Building the Kantorovich potential of three electrons on 6 sites of a square lattice

A finite lattice model has three electrons, at most one per site. The sites are A (1,0), B (0,1), C (1,1), D (0,2), E (1,2), F (2,2):

    A
  B C
  D E F

The Coulomb pair energy 120/r is rounded to w = 120, 85, 60, 54 at squared distances r² = 1, 2, 4, 5. The mean occupations are ρ = A 0.7, B 0.2, C 0.7, D 0.4, E 0.4, F 0.6. A plan is a mixture of configurations (lists of occupied sites) with these means, and V is the least mean repulsion of any plan. No quantum state with these occupations has less.

The pair energies are
   B   C   D   E   F
A 85 120  54  60  54
B    120 120  85  54
C         85 120  85
D            120  60
E                120

Given any potential u on the sites, call a configuration's repulsion minus its sum of u its net energy. If c is the lowest of the 20 net energies, averaging gives V ≥ c + Σ u_i ρ_i. Start from the Hartree potential Σ_{j≠i} w_ij ρ_j, rounded: u = A 179, B 258, C 241, D 205, E 263, F 180. The lowest is ABE, with c = 230 − 179 − 258 − 263 = −470, so V ≥ −470 + 640.8 = 170.8.

If every lowest configuration has at most k electrons in a set S, but ρ(S) > k, raising u on S by δ gains δ(ρ(S) − k), until a fuller configuration ties. Each step scans many sets for an S with a large gain. It lists the configurations that are lowest, then one that ties with them soonest and its present net energy.
1. S = ACDF has ρ = 2.4 but gets 1 from ABE. ADF has 3 there, at 168 − 179 − 205 − 180 = −396, so δ = 74/2 = 37. Now u = (216, 258, 278, 242, 263, 217), c = −507, V ≥ 222.6.
2. S = ACEF has ρ = 2.4 but gets 2 from ABE, ADF, CDF. AEF has 3 there, at 234 − 216 − 263 − 217 = −462, so δ = 45. Now u = (261, 258, 323, 242, 308, 262), c = −597, V ≥ 240.6.
3. S = AC has ρ = 1.4 but gets 1 from ABE, ADF, AEF, CDF. ACE has 2 there, at 300 − 261 − 323 − 308 = −592, so δ = 5. Now u = (266, 258, 328, 242, 308, 262), c = −602, V ≥ 242.6.
4. S = ABCF has ρ = 2.2 but gets 2 from ABE, ACE, ADF, AEF, CDF. ACF has 3 there, at 259 − 266 − 328 − 262 = −597, so δ = 5. Now u = (271, 263, 333, 242, 308, 267), c = −612, V ≥ 243.6.

The lowest configurations can now be mixed into ρ, and such a plan attains the bound:
probability | configuration | repulsion | sum of u
0.3 | CDF | 85 + 85 + 60 = 230 | 842
0.2 | ABE | 85 + 60 + 85 = 230 | 842
0.2 | ACE | 120 + 60 + 120 = 300 | 912
0.2 | ACF | 120 + 54 + 85 = 259 | 871
0.1 | ADF | 54 + 54 + 60 = 168 | 780
Hence V = 0.3·230 + 0.2·230 + 0.2·300 + 0.2·259 + 0.1·168 = 243.6, which is 76.88 below the mean field, Σ_{i<j} w_ij ρ_i ρ_j = 320.48. Relative to that 76.88, the gap was 95% initially, 27% after step 1, 3.9% after step 2 and 1.3% after step 3.

A state with this density exceeds V by its mean net energy above c. The next configurations are ABF (4 above), BCF (8 above), ACD (25 above), ADE (25 above), CEF (29 above) and BCE (33 above), which ties with one other. So any state with this density, quantum or classical, whose repulsion is at most 244 has at least 90% of its probability on the six lowest ones.